Exactly solvable pieces for the spin-1 Heisenberg model on a partly triangle-decorated lonsdaleite lattice, J = (1/3, 1, 1/4)

Spins 1 sit on the infinite lonsdaleite lattice with an extra site joined to both ends of each bond of one kind. Its 3D cell has ten sites (A1 to A4, B1 to B6), and A2(−1,0,0) is A2 shifted by (−1,0,0) cells. Each cell's 20 bonds form three symmetry classes:
class 1, J₁ = 1/3: A1–A2, A1–A2(−1,0,0), A1–A2(0,1,0), A3–A4, A3–A4(1,0,0), A3–A4(0,−1,0) (original bonds, making sheets)
class 2, J₂ = 1: A1–B1, A1–B2(−1,0,0), A1–B5, A2–B1(0,−1,0), A2–B2, A2–B5, A3–B3, A3–B4, A3–B6, A4–B3(−1,0,0), A4–B4, A4–B6(0,1,0) (making sheets)
class 3, J₃ = 1/4: A1–A4(0,0,1), A2–A3 (original bonds, making dimers)
H = Σ J Sᵢ·Sⱼ counts each bond once, with ħ = 1. Bound the ground-state energy per site, e.

Decimal bounds are rounded outwards (lower ones down, upper ones up). Gaps and percentages come from the printed numbers.

Let cₖ be the mean of ⟨S·S⟩ over class k. The classes have 3/5, 6/5 and 1/5 bonds per site, so e = (1/5)c₁ + (6/5)c₂ + (1/20)c₃. An operator inequality on a small piece, averaged over its symmetry copies, constrains c₁, c₂ and c₃ in any state. Minimizing e under such constraints gives a lower bound. A piece's sites are numbered as listed, and a sum of spins shares its letter with its quantum number.

Single bonds allow −2 ≤ c₁, c₂, c₃ ≤ 1, so e ≥ −29/10, with the optimum c = (−2, −2, −2).

Stars.
(a) On the three-arm star {A1, B1, B5, B2(−1,0,0)}, K = S₂+S₃+S₄ and T = S₁+K give S₁·K = (1/2)T(T+1) − (1/2)K(K+1) − 1, with minimum −4 at (K, T) = (3, 2) (next −3 at (2, 1), then −2 at (1, 0)). Its three bonds of class 2 give 3c₂ ≥ −4, which the last optimum's −6 violates.
(b) On the four-arm star {A1, B1, B5, A4(0,0,1), B2(−1,0,0)}, K = S₂+S₃+S₄+S₅ and T = S₁+K give S₁·K = (1/2)T(T+1) − (1/2)K(K+1) − 1, with minimum −5 at (K, T) = (4, 3) (next −4 at (3, 2), then −3 at (2, 1)). Its bonds 1–2, 1–3, 1–5 (class 2) and 1–4 (class 3) give 3c₂ + c₃ ≥ −5, which the last optimum's −8 violates.
(c) The four-arm star {A1, A2, B1, B5, B2(−1,0,0)} has the levels of (b). Its bonds 1–2 (class 1) and 1–3, 1–4, 1–5 (class 2) give c₁ + 3c₂ ≥ −5, which the last optimum's −8 violates.
By (a), (b) and (c), e = (3/20)(3c₂) + (1/20)(3c₂ + c₃) + (1/5)(c₁ + 3c₂) ≥ −3/5 − 1/4 − 1 = −37/20, now at c = (−1, −4/3, −1).

Simplices.
(d) On the triangle {A1, A2, B5}, T = S₁+S₂+S₃ gives S₁·S₂ + S₁·S₃ + S₂·S₃ = (1/2)T(T+1) − 3, with minimum −3 at T = 0 (next −2 at 1, then 0 at 2). Its bonds 1–2 (class 1) and 1–3, 2–3 (class 2) give c₁ + 2c₂ ≥ −3, which the last optimum's −11/3 violates.
By (a), (b) and (d), e = (13/60)(3c₂) + (1/20)(3c₂ + c₃) + (1/5)(c₁ + 2c₂) ≥ −13/15 − 1/4 − 3/5 = −103/60, now at c = (−1/3, −4/3, −1).

Pieces with weighted inner bonds.
(e) On the triangle {B1, A1, A2(0,1,0)}, K = S₂+S₃ and T = S₁+K give 2S₁·K + S₂·S₃ = T(T+1) − (1/2)K(K+1) − 4, with minimum −5 at (K, T) = (1, 0) and (2, 1) (next −3 at (1, 1), then −2 at (0, 1)). Its bonds 2–3 (class 1) and 1–2, 1–3 (class 2), counted with their weights, give c₁ + 4c₂ ≥ −5, which the last optimum's −17/3 violates.
By (a), (b) and (e), e = (1/12)(3c₂) + (1/20)(3c₂ + c₃) + (1/5)(c₁ + 4c₂) ≥ −1/3 − 1/4 − 1 = −19/12, now at c = (1/3, −4/3, −1).

Trial states give upper bounds.
Put A3, A4, B1, B2 and B5 down and A1, A2, B3, B4 and B6 up in every cell. Then 0 of 6, 12 of 12 and 2 of 2 bonds are antiparallel, so c = (1, −1, −1) and e ≤ −21/20 = −1.05.
On each antiparallel bond of class 2, with i up and j down, now apply exp(−2iθ SˣᵢSʸⱼ), and write s = sin θ, u = cos θ. These gates commute, and a partner of spin S shortens a site's mean spin by u^(2S). Summing 2S over a site's partners gives m = 6 (A1, A2, A3, A4) and 4 (B1, B2, B3, B4, B5, B6). With g = uᵐ⁻¹, a gated bond's ⟨S·S⟩ is multiplied by gᵢgⱼ + s(gᵢ + gⱼ), and any other's by u^(2S) for each partner that its ends don't share:
  c₁ = u⁸
  c₂ = −u⁸ − su³ − su⁵
  c₃ = −u¹²
At s = 0.23, c ≈ (0.8046, −1.2174, −0.7217) and e ≤ −1.3360.
Or isolate the bonds {A1, B1} and {A4, B4} and the two-arm stars {A2, B2, B5} and {A3, B3, B6}, repeated in every cell. Rotation-averaged ground states make all other bonds vanish. On {A2, B2, B5}, K = S₂+S₃ and T = S₁+K give S₁·K = (1/2)T(T+1) − (1/2)K(K+1) − 1, with minimum −3 at (K, T) = (2, 1). So e ≤ (−2 × 2 − 2 × 3)/10 = −1.

Each row keeps the pieces above it, except in the last column. Gaps run from the exact fractions above to the −1.3360 of the gated state, relative to its magnitude.
pieces added | inequalities kept for these pieces (the strongest for each left side) | e ≥ | gap | e ≥ from these and single bonds
single bonds | 6 | −2.9000 | 117% | −2.9000
stars | 17 | −1.8500 | 38% | −1.8500
simplices | 1 | −1.7167 | 28% | −2.3000
pieces with weighted inner bonds | 38 | −1.5834 | 19% | −1.6750
The last column also rests on:
  c₁ + 3c₂ + c₃ ≥ −5, from weights 1 (1–2, 1–3, 1–4, 1–5, 4–5) on the 5-site piece {A1, B1, A4(0,0,1), A2, B5}
  for simplices, e = (4/5)c₂ + (1/20)c₃ + (1/5)(c₁ + 2c₂) ≥ −8/5 − 1/10 − 3/5 = −23/10
  for pieces with weighted inner bonds, e = (9/80)(−c₁) + (21/80)(c₁ + 4c₂) + (1/20)(c₁ + 3c₂ + c₃) ≥ −9/80 − 21/16 − 1/4 = −67/40
Of the inequalities kept in all rows together, 50 aren't printed above, as no bound in the table needs them.

So −1.5834 ≤ e ≤ −1.3360. The gated state leaves slack 0.3478 in (a), 0.6261 in (b) and 0.9350 in (e). Multiplied by 1/12, 1/20 and 1/5, that is 11.7%, 12.7% and 75.6% of the gap of 0.2474. With e ≤ −1.3360, single bonds and the lettered inequalities force c₁ ≥ −1.410; −1.334 ≤ c₂ ≤ −0.795.

Varying J₁ alone also uses:
  6c₁ + 3c₂ ≥ −9, from weights 2 (1–2, 1–3, 1–4, 1–5) and 1 (4–5) on the 5-site piece {A1, A2, A2(−1,0,0), B1, A2(0,1,0)}
  3c₁ + 6c₂ ≥ −7, from weights 1 (1–2, 1–3, 1–4, 1–5, 1–6, 1–7, 2–3, 4–5, 6–7) on the three-triangle windmill {A1, A2, B5, B1, A2(0,1,0), A2(−1,0,0), B2(−1,0,0)}
  6c₁ + 9c₂ ≥ −11, from weights 2 (1–2, 1–3, 1–4, 1–5, 1–6, 1–7) and 1 (2–3, 4–5, 6–7) on the three-triangle windmill {A1, A2, B5, B1, A2(0,1,0), A2(−1,0,0), B2(−1,0,0)}
  3c₁ + 6c₂ + c₃ ≥ −8, from weights 1 (1–2, 1–3, 1–4, 1–5, 1–6, 1–7, 1–8, 3–4, 5–6, 7–8) on the 8-site piece {A1, A4(0,0,1), A2, B5, B1, A2(0,1,0), A2(−1,0,0), B2(−1,0,0)}
  6c₁ + 9c₂ + 2c₃ ≥ −13, from weights 2 (1–2, 1–3, 1–4, 1–5, 1–6, 1–7, 1–8) and 1 (3–4, 5–6, 7–8) on the 8-site piece {A1, A4(0,0,1), A2, B5, B1, A2(0,1,0), A2(−1,0,0), B2(−1,0,0)}
The bound is then a broken line:
J₁ | optimal c | e ≥
0 to 1 | (1/3, −4/3, −1) | −33/20 + (1/5)J₁
1 to 4/3 | (−1/3, −1, −1) | −5/4 − (1/5)J₁
4/3 to 2 | (−4/3, −1/3, −1) | −9/20 − (4/5)J₁